An electron in a layer with a Coulomb-like wall potential and an electric field: local-energy bounds

In effective atomic units, H = −½ d²/dz² − 0.25/z + 0.005z − 0.5/(10 − z) acts in the 1D continuum region 0 < z < 10, with ψ = 0 on both walls. The electric force is 0.005, towards the left wall. Bound E, the second level, from both sides.

Bounds are rounded outwards (lower ones down, upper ones up). Gaps come from the printed numbers.

Put z = 10x and write ψ = f(x). On 0 < x < 1,
  Hf = [−(x − x²)f″ − (5 + 5x − 10x² + 10x³)f]/(200x − 200x²).
The boundary conditions are f(0) = 0 and f(1) = 0. Any such f with one simple node and a bounded local energy e = Hf/f is the second eigenfunction of H − e, with eigenvalue 0, so E lies between the extremes of e. The node is put at x = 3/5. For e to stay finite, f needs f″(0) = −5f′(0), f″(1) = 10f′(1) and f″(3/5) = 0.

Degree 6 allows:
  f = x(1 − x)(3 − 5x)(6 + x − 2x² + 7x³) = 18x − 45x² + 16x³ + 42x⁴ − 66x⁵ + 35x⁶,
  f′ = 18 − 90x + 48x² + 168x³ − 330x⁴ + 210x⁵,
  f″ = −90 + 96x + 504x² − 1320x³ + 1050x⁴,
  (200x − 200x²)·Hf = −51x² − 83x³ + 904x⁴ − 1640x⁵ + 1465x⁶ − 1255x⁷ + 1010x⁸ − 350x⁹,
  e = (−17 − 90x + 45x² − 20x³ + 70x⁴)/(1200 + 200x − 400x² + 1400x³).
Expand both polynomials in x^j(1 − x)^(4 − j):
j | numerator | denominator | ratio
0 | −17 | 1200 | −0.0142
1 | −158 | 5000 | −0.0316
2 | −327 | 7400 | −0.0442
3 | −268 | 6000 | −0.0447
4 | −12 | 2400 | −0.0050
The denominators are positive, so f has no other zero and e is a weighted mean of the ratios. Rows 3 and 4 prove −0.0447 ≤ E ≤ −0.0050. Subdivision sharpens that to −0.0356 ≤ E ≤ −0.0050, with e least near x = 0.48.

The next level is Δ ≈ 0.222 higher. Polynomials that share a numerical solution's node, near x = 0.5919, are fitted to flatten e about its energy. Checked exactly, they give:
degree | lower | upper | gap/Δ | seconds
8 | −0.0275 | −0.0257 | 0.0081 | 0.01
10 | −0.026880 | −0.026836 | 2.0e-4 | 0.02
12 | −0.02685832 | −0.02685752 | 3.6e-6 | 0.02
14 | −0.026857920 | −0.026857908 | 5.4e-8 | 0.03

At E ≈ −0.02686 the eigenfunction's series begins x − 2.5x² + 1.31x³ + 0.418x⁴ − 0.908x⁵, and f/18 begins x − 2.5x² + 0.889x³ + 2.33x⁴ − 3.67x⁵. The printed f of degree 6 has ⟨z⟩ ≈ 4.229, against 4.359 for the eigenfunction (both uncertified). Its bounds are 0.14 Δ apart, while its mean energy is only 3.8e-4 Δ below E (from unrounded values). With the node held at 3/5, the fit of degree 14 gives only −0.031 ≤ E ≤ −0.018, a gap of 0.059 Δ.

Local-energy bounds on the first levels:
level | lower | upper
1 | −0.13120 | −0.13119
2 | −0.02686 | −0.02685
3 | 0.19503 | 0.19504